Effective mass along ∇y from the ground state's density, in an oblique lattice with plane group p1

In the infinite continuum, H = −∇² + (∇²√ρ)/√ρ has ground state √ρ, where

ρ = 1 − 0.3 C₁ − 0.4 C₂ − 0.3 C₃
C₁ = sin x
C₂ = sin y
C₃ = sin(x + y)

The coordinates are the phases of the reciprocal basis vectors, in which ∇² = ∂x² + 0.5∂x∂y + 1.5∂y². For small k along ∇y the lowest band is φ|k|². Bound φ = m/m*, which is also a mean-field condensate's superfluid fraction at this density.

Bounds are rounded outwards (lower ones down, upper ones up). Percentages come from the printed numbers.

For periodic u, the state √ρ exp(iκ(y + u)) has energy κ²J, where J = ⟨ρ|∇(y + u)|²⟩ is a mean over the cell. The best u is exact to order κ², so φ = min J/1.5. Subdividing the cell proves 0.13 ≤ ρ ≤ 1.87, so φ ≥ 0.13. By Cauchy–Schwarz, any conserved current also gives a lower bound. A uniform one gives φ ≥ 1/⟨1/ρ⟩ ≥ 0.74. At fixed y, ρ averages to 1 − 0.4 sin y, so the best u(y) gives the harmonic mean of that, φ ≤ 0.92.

Any u has a residual r = ∇·ρ∇(y + u), and correcting it would lower J by exactly ⟨r (−∇·ρ∇)⁻¹ r⟩. Replacing ρ there by its extremes puts the minimum between J − R/0.13 and J − R/1.87, where R = ⟨r (−∇²)⁻¹ r⟩. These twelve waves are needed, with −∇²f = tf:

wave | t | mean square
f₁ = cos x | 1 | 1/2
f₂ = cos y | 1.5 | 1/2
f₃ = cos(x + y) | 3 | 1/2
f₄ = sin x | 1 | 1/2
f₅ = sin y | 1.5 | 1/2
f₆ = sin(x − y) | 2 | 1/2
f₇ = sin(x + y) | 3 | 1/2
f₈ = sin 2x | 4 | 1/2
f₉ = sin 2y | 6 | 1/2
f₁₀ = sin(2x + y) | 6.5 | 1/2
f₁₁ = sin(x + 2y) | 8 | 1/2
f₁₂ = sin(2x + 2y) | 12 | 1/2

∇y·∇C₁ = 0.25 f₁, ∇y·∇C₂ = 1.5 f₂ and ∇y·∇C₃ = 1.75 f₃. So u = 0 has r = −0.075 f₁ − 0.6 f₂ − 0.525 f₃ and R = 0.075²×(1/2)/1 + 0.6²×(1/2)/1.5 + 0.525²×(1/2)/3 ≈ 0.1688, giving 0.13 ≤ φ ≤ 0.94, which gains nothing from below. Next vary u in f₁, f₂ and f₃.

−∇·(C₁∇f₁) = f₈
−∇·(C₂∇f₁) = −(3/8) f₆ + (5/8) f₇
−∇·(C₃∇f₁) = −(1/8) f₅ + (9/8) f₁₀
−∇·(C₁∇f₂) = (5/8) f₆ + (7/8) f₇
−∇·(C₂∇f₂) = (3/2) f₉
−∇·(C₃∇f₂) = −(1/8) f₄ + (13/8) f₁₁
−∇·(C₁∇f₃) = −(7/8) f₅ + (17/8) f₁₀
−∇·(C₂∇f₃) = −(5/8) f₄ + (19/8) f₁₁
−∇·(C₃∇f₃) = 3 f₁₂

With coefficients c₁, c₂ and c₃, J = 1.5 + 0.075 c₁ + 0.6 c₂ + 0.525 c₃ + 0.5 c₁² + 0.75 c₂² + 1.5 c₃². Near its minimum, u = −0.07 f₁ − 0.4 f₂ − 0.18 f₃ has J ≈ 1.331 and
r = −0.005 f₁ + 0.015 f₃ + 0.06 f₄ + 0.049875 f₅ − 0.0645 f₆ − 0.1225 f₇ − 0.021 f₈ − 0.24 f₉ − 0.138375 f₁₀ − 0.366 f₁₁ − 0.162 f₁₂.
Then R ≈ 0.0220 (its largest parts being 38% from f₁₁, 22% from f₉ and 11% from f₇), so 0.77 ≤ φ ≤ 0.88. The best u has the symmetry of ∇y·∇ρ, and all such waves up to a cutoff give:

symmetrized waves in u | J/1.5 ≤ | φ ≥ | φ ≤ | width/(1 − φ) | time
8 with t ≤ 3 | 0.884 | 0.796 | 0.878 | 61% | 0.8 ms
22 with t ≤ 8 | 0.871 | 0.848 | 0.870 | 16% | 1 ms
50 with t ≤ 18 | 0.8675 | 0.8604 | 0.8670 | 4.9% | 2 ms
112 with t ≤ 41 | 0.86600 | 0.86537 | 0.86595 | 0.43% | 2 ms
256 with t ≤ 96 | 0.865844 | 0.865820 | 0.865842 | 0.016% | 4 ms
414 with t ≤ 156 | 0.8658379 | 0.8658362 | 0.8658378 | 0.0012% | 17 ms

So 1.1549507 ≤ m*/m ≤ 1.1549529. Second order in ρ − 1 gives 1 − 0.1688/1.5, which is provably too high, by about 16% of 1 − φ. Along ∇x, φ lies in [0.915, 0.916], so that direction is lighter.

Changing the modulation gives:

ρ | second order | certified φ
1 − 0.15 C₁ − 0.2 C₂ − 0.15 C₃ | 0.972 | [0.970, 0.971]
1 − 0.4 C₂ − 0.3 C₃ | 0.889 | [0.876, 0.877]
1 − 0.3 C₁ − 0.3 C₃ | 0.968 | [0.964, 0.965]
1 − 0.3 C₁ − 0.4 C₂ | 0.918 | [0.911, 0.912]